The one-dimensional soft-Coulomb model of H₄⁺

Three electrons on a continuous line repel by w(r) = 1/√(r² + 1), in atomic units. Fixed nuclei of charges 1, 1, 1 and 1 at x = −5.25, −2.75, 1.25 and 5.25 attract each with v(x) = −1/√((x + 5.25)² + 1) − 1/√((x + 2.75)² + 1) − 1/√((x − 1.25)² + 1) − 1/√((x − 5.25)² + 1). E is the lowest doublet, and E′ the lowest quartet. Nuclear repulsion is not included.

Bounds, including those on v and orbital energies, are rounded outwards (lower ones down, upper ones up). Gaps come from the printed numbers.

Cutting the line at ±14 with Neumann conditions can only lower E, and v ≥ −0.320 outside. With one, two or three electrons out there, their repulsion dropped and the rest bounded as below, the energy is at least −2.654 − 0.320 = −2.974, −1.507 − 2 × 0.320 = −2.147 or −3 × 0.320 = −0.960. So a lower bound for |x| < 14 holds on the whole line, up to −2.974.

At the nuclei, v(−5.25) = −1 − 1/√7.25 − 1/√43.25 − 1/√111.25 = −1.618, v(−2.75) = −1/√7.25 − 1 − 1/√17 − 1/√65 = −1.738, v(1.25) = −1/√43.25 − 1/√17 − 1 − 1/√17 = −1.637 and v(5.25) = −1/√111.25 − 1/√65 − 1/√17 − 1 = −1.461. Inside the cuts, orbitals 1 to 4 have energies of at least −1.507, −1.351, −1.188, −1.113. Dropping w gives E ≥ −2 × 1.507 − 1.351 = −4.365.

A preliminary trial state gives E ≤ −3.44. Bazley's inequality w ≥ P[P(w + c)⁻¹P]⁻¹P − c holds for any projection P and shift c > 0. If P keeps the orbital products with energy under the cutoff −3.44 + 3c, all others stay at or above −3.44, and a finite matrix gives the bound. Projected singly, the pairs in the orbitals (1,1,2), even or odd under exchange, would trade means for harmonic means:
pair | number | ⟨w⟩ | 1/⟨1/(w + 0.05)⟩ − 0.05
(1,1) even | 1 | 0.611 | 0.500
(1,2) odd | 1.5 | 0.295 − 0.057 ≈ 0.238 | 0.209
(1,2) even | 0.5 | 0.295 + 0.057 ≈ 0.352 | 0.256
First order is about −4.365 + 0.611 + 1.5 × 0.238 + 0.5 × 0.352 ≈ −3.221. The cutoff −3.29 keeps 46 doublets and gives −3.452. The best trial state's main configurations in the first eight orbitals have these uncertified weights.
orbitals | energy | in that matrix's lowest state | in the best trial state
(1,1,2) | −2 × 1.507 − 1.351 = −4.365 | 0.3000 | 0.2815
(1,1,3) | −2 × 1.507 − 1.188 = −4.202 | 0.2428 | 0.2361
(1,1,4) | −2 × 1.507 − 1.113 = −4.127 | 0.1694 | 0.1680
(1,2,4) | −1.507 − 1.351 − 1.113 = −3.971 | 0.0892 | 0.0942
(2,2,3) | −2 × 1.351 − 1.188 = −3.890 | 0.0382 | 0.0409
(1,2,3) | −1.507 − 1.351 − 1.188 = −4.046 | 0.0322 | 0.0361
(1,3,4) | −1.507 − 1.188 − 1.113 = −3.808 | 0.0292 | 0.0296
all others | – | 0.0990 | 0.1136

Rayleigh–Ritz with walls at ±14 gives upper bounds, and gaps are relative to w's effect, 0.916.
c | cutoff | Neumann states | lower | upper | gap | time
0.05 | −3.29 | 46 | −3.4520 | −3.4470 | 0.55% | 90 ms
0.2 | −2.84 | 115 | −3.4500 | −3.4478 | 0.24% | 0.10 s
0.5 | −1.94 | 423 | −3.44892 | −3.44840 | 0.057% | 0.26 s
1 | −0.44 | 1457 | −3.44865 | −3.44853 | 0.013% | 2.2 s
So −3.44865 ≤ E ≤ −3.44853. Removing electrons in turn (the least spin is lowest, by Lieb–Mattis) leaves H₄²⁺ in [−2.65368, −2.65367], costing 0.79485 to 0.79498, then H₄³⁺ in [−1.50697, −1.50696], costing 1.14670 to 1.14672.

The same method encloses the other state.
state | bound without w (inside the cuts) | main orbitals and weight | lower | upper | minus E
lowest quartet | −4.046 | (1,2,3), 60% | −3.405235 | −3.405212 | [0.043295, 0.043438]

Moving the four nuclei gives:
spacings | nuclear repulsion | that plus E | E′ − E
1.5, 3, 3 | 1.7006 | [−2.31024, −2.30933] | [0.16137, 0.16255]
2, 3.5, 3.5 | 1.4274 | [−2.27299, −2.27244] | [0.08820, 0.08890]
2.5, 4, 4 | 1.227363 | [−2.22129, −2.22116] | [0.043295, 0.043438]
3, 4.5, 4.5 | 1.0757 | [−2.17347, −2.17325] | [0.01875, 0.01908]
4, 5.5, 5.5 | 0.8620 | [−2.10351, −2.10341] | [0.00293, 0.00307]
The total rises at each step outwards.